Ground-state bootstrap of three capacitively coupled Josephson junctions

Superconducting islands 1, 2 and 3 and the ground, 0, are joined by the junctions 1–3, 2–0 and 3–0. A junction of the default area, 1, has capacitance C and Josephson energy 3, in units of e²/2C. A further capacitance C joins each of 1–2 and 2–3. H = 4nᵀc⁻¹n + V, where c is the capacitance matrix in units of C, nⱼ = −i ∂/∂φⱼ counts Cooper pairs, with no cut-off, and
  V = −3 cos φ₂ − 3 cos φ₃ − 3 cos(φ₁ − φ₃).
Bound the ground energy E₀ on both sides.

Bounds, including derived ones, are rounded outwards (lower ones down, upper ones up). Gaps and growth factors come from the printed numbers.

Here c = [2, −1, −1; −1, 3, −1; −1, −1, 3], so the charging energy is 4n₁² + 4n₁n₂ + 4n₁n₃ + 2.5n₂² + 3n₂n₃ + 2.5n₃². The ground state is invariant under (φ₁, φ₂, φ₃) → (−φ₁, −φ₂, −φ₃). For an angle θ, write i[H, θ] = 2κm with [θ, m] = i, and V′ = i[m, V]. The stationarity of m sin tθ is the recursion 2κt⟨m cos tθ m⟩ = ⟨V′ sin tθ⟩ − ½κt³⟨cos tθ⟩. For instance, at t = 1:
  θ = φ₁ − φ₃: κ = 2.5, m = 0.8n₁ + 0.2n₂ − 0.2n₃, V′ = 0.6 sin φ₂ − 0.6 sin φ₃ + 3 sin(φ₁ − φ₃)
    ⟨m cos θ m⟩ = 0.3 + 0.06⟨cos φ₁⟩ − 0.25⟨cos(φ₁ − φ₃)⟩ − 0.06⟨cos(φ₁ + φ₂ − φ₃)⟩ − 0.06⟨cos(φ₁ − 2φ₃)⟩ + 0.06⟨cos(φ₁ − φ₂ − φ₃)⟩ − 0.3⟨cos(2φ₁ − 2φ₃)⟩
  θ = φ₂: κ = 2.5, m = 0.8n₁ + n₂ + 0.6n₃, V′ = 3 sin φ₂ + 1.8 sin φ₃ + 0.6 sin(φ₁ − φ₃)
    ⟨m cos θ m⟩ = 0.3 − 0.25⟨cos φ₂⟩ − 0.3⟨cos 2φ₂⟩ − 0.18⟨cos(φ₂ + φ₃)⟩ + 0.18⟨cos(φ₂ − φ₃)⟩ − 0.06⟨cos(φ₁ + φ₂ − φ₃)⟩ + 0.06⟨cos(φ₁ − φ₂ − φ₃)⟩
  θ = φ₃: κ = 2.5, m = 0.8n₁ + 0.6n₂ + n₃, V′ = 1.8 sin φ₂ + 3 sin φ₃ − 0.6 sin(φ₁ − φ₃)
    ⟨m cos θ m⟩ = 0.3 + 0.06⟨cos φ₁⟩ − 0.25⟨cos φ₃⟩ − 0.18⟨cos(φ₂ + φ₃)⟩ + 0.18⟨cos(φ₂ − φ₃)⟩ − 0.3⟨cos 2φ₃⟩ − 0.06⟨cos(φ₁ − 2φ₃)⟩

For a real periodic F, H is the local energy ε = (H exp F)/exp F plus a positive form in the operators ∂ⱼ − ∂ⱼF. Take
  F = 0.5 cos φ₂ + 0.5 cos φ₃ + 0.6 cos(φ₁ − φ₃)
  ∂₁F = −0.6 sin(φ₁ − φ₃)
  ∂₂F = −0.5 sin φ₂
  ∂₃F = −0.5 sin φ₃ + 0.6 sin(φ₁ − φ₃)
  ε = −1.075 − 0.15 cos φ₁ − 1.75 cos φ₂ − 1.75 cos φ₃ − 1.5 cos(φ₁ − φ₃) + 0.3125 cos 2φ₂ + 0.375 cos(φ₂ + φ₃) − 0.375 cos(φ₂ − φ₃) + 0.3125 cos 2φ₃ + 0.15 cos(φ₁ + φ₂ − φ₃) + 0.15 cos(φ₁ − 2φ₃) − 0.15 cos(φ₁ − φ₂ − φ₃) + 0.45 cos(2φ₁ − 2φ₃)
A sum of squares proves ε ≥ −5.1, so E₀ ≥ −5.1. With more harmonics,
  F = 0.65 cos φ₂ + 0.65 cos φ₃ + 0.77 cos(φ₁ − φ₃) − 0.06 cos(φ₂ + φ₃) + 0.04 cos(φ₂ − φ₃) − 0.05 cos(2φ₁ − 2φ₃)
  ε = −1.825875 − 0.25025 cos φ₁ − 1.245 cos φ₂ − 1.245 cos φ₃ − 0.8825 cos(φ₁ − φ₃) − 0.0308 cos(φ₁ − φ₂) + 0.528125 cos 2φ₂ + 0.15375 cos(φ₂ + φ₃) − 0.55375 cos(φ₂ − φ₃) + 0.528125 cos 2φ₃ + 0.0325 cos(2φ₁ − φ₃) + 0.25025 cos(φ₁ + φ₂ − φ₃) + 0.25025 cos(φ₁ − 2φ₃) − 0.25025 cos(φ₁ − φ₂ − φ₃) − 0.156 cos(2φ₂ + φ₃) + 0.026 cos(2φ₂ − φ₃) − 0.156 cos(φ₂ + 2φ₃) + 0.026 cos(φ₂ − 2φ₃) + 0.241125 cos(2φ₁ − 2φ₃) + 0.004 cos(2φ₁ − φ₂ − φ₃) + 0.0308 cos(φ₁ + φ₂ − 2φ₃) + 0.0144 cos(2φ₂ + 2φ₃) + 0.0016 cos(2φ₂ − 2φ₃) − 0.0325 cos(2φ₁ + φ₂ − 2φ₃) − 0.0325 cos(2φ₁ − 3φ₃) + 0.0325 cos(2φ₁ − φ₂ − 2φ₃) − 0.1925 cos(3φ₁ − 3φ₃) − 0.004 cos(2φ₁ + φ₂ − 3φ₃) + 0.0125 cos(4φ₁ − 4φ₃)
Now ε ≥ −4.73, so E₀ ≥ −4.73.

At level L, an operator O combines products of up to L of V's exponentials, and of up to L − 1 with one nⱼ. Every state has ⟨O†O⟩ ≥ 0, and the ground state is stationary and has ⟨O†[H, O]⟩ ≥ 0 too. The least and greatest ⟨H⟩ that they allow bound E₀, by exactly checked semidefinite duals. The gap is from the lower bound to the best trial energy, relative to the energy gained from V, −E₀ ≈ 3.97.

L | operators | lower, from ⟨O†O⟩ alone | lower | upper | gap | seconds
1 | 10 | −4.67 | −4.48 | none | 0.13 | 0.08
2 | 46 | −4.053 | −3.995 | −2.09 | 0.0068 | 2

Trial states give E₀ ≤ −3.01 (a product state) and E₀ ≤ −3.968 (all |nⱼ| ≤ 9). With constraints left out at level 2:

restriction | lower | distance from the best trial energy grows by
no exponential multiplies an nⱼ | −4.13 | ×6.0
only multiples of one term's angle | −4.003 | ×1.3
⟨O†[H, O]⟩ ≥ 0 only at level 1, stationarity kept | −4.050 | ×3.0
no new operator uses φ₁ − φ₃ | −4.16 | ×7.1
no new operator uses φ₂ | −4.14 | ×6.4

The constraints bound other means too. The last two columns are uncertified.

mean of | certified at level 2, with ⟨H⟩ ≤ the trial energy | an optimum of ⟨O†O⟩ ≥ 0 at level 1 | product state
cos(φ₁ − φ₃) | [0.632, 0.693] | 0.69 | 0.32
cos φ₂ | [0.662, 0.707] | 0.70 | 0.65
cos φ₃ | [0.662, 0.707] | 0.70 | 0.72
n₁² | [0.271, 0.357] | 0.24 | 0.11
n₁n₂ | [−0.083, −0.041] | −0.050 | 0 within 10⁻⁴
n₃² | [0.533, 0.625] | 0.43 | 0.38

O = −sin φ₂ + sin φ₃ + 0.5 sin(φ₁ − φ₃) has zero mean, ⟨O[H, O]⟩ ≤ 1.637 and ⟨O²⟩ ≥ 0.505, so E₁ − E₀ ≤ 3.242 (diagonalization gives 1.855). Second-order perturbation theory gives −5.40, which is provably too low. The harmonic approximation min V + ½Σω, with min V ≈ −9 and ω ≈ 2.08, 4.08, 4.90, gives −3.47, which is provably too high.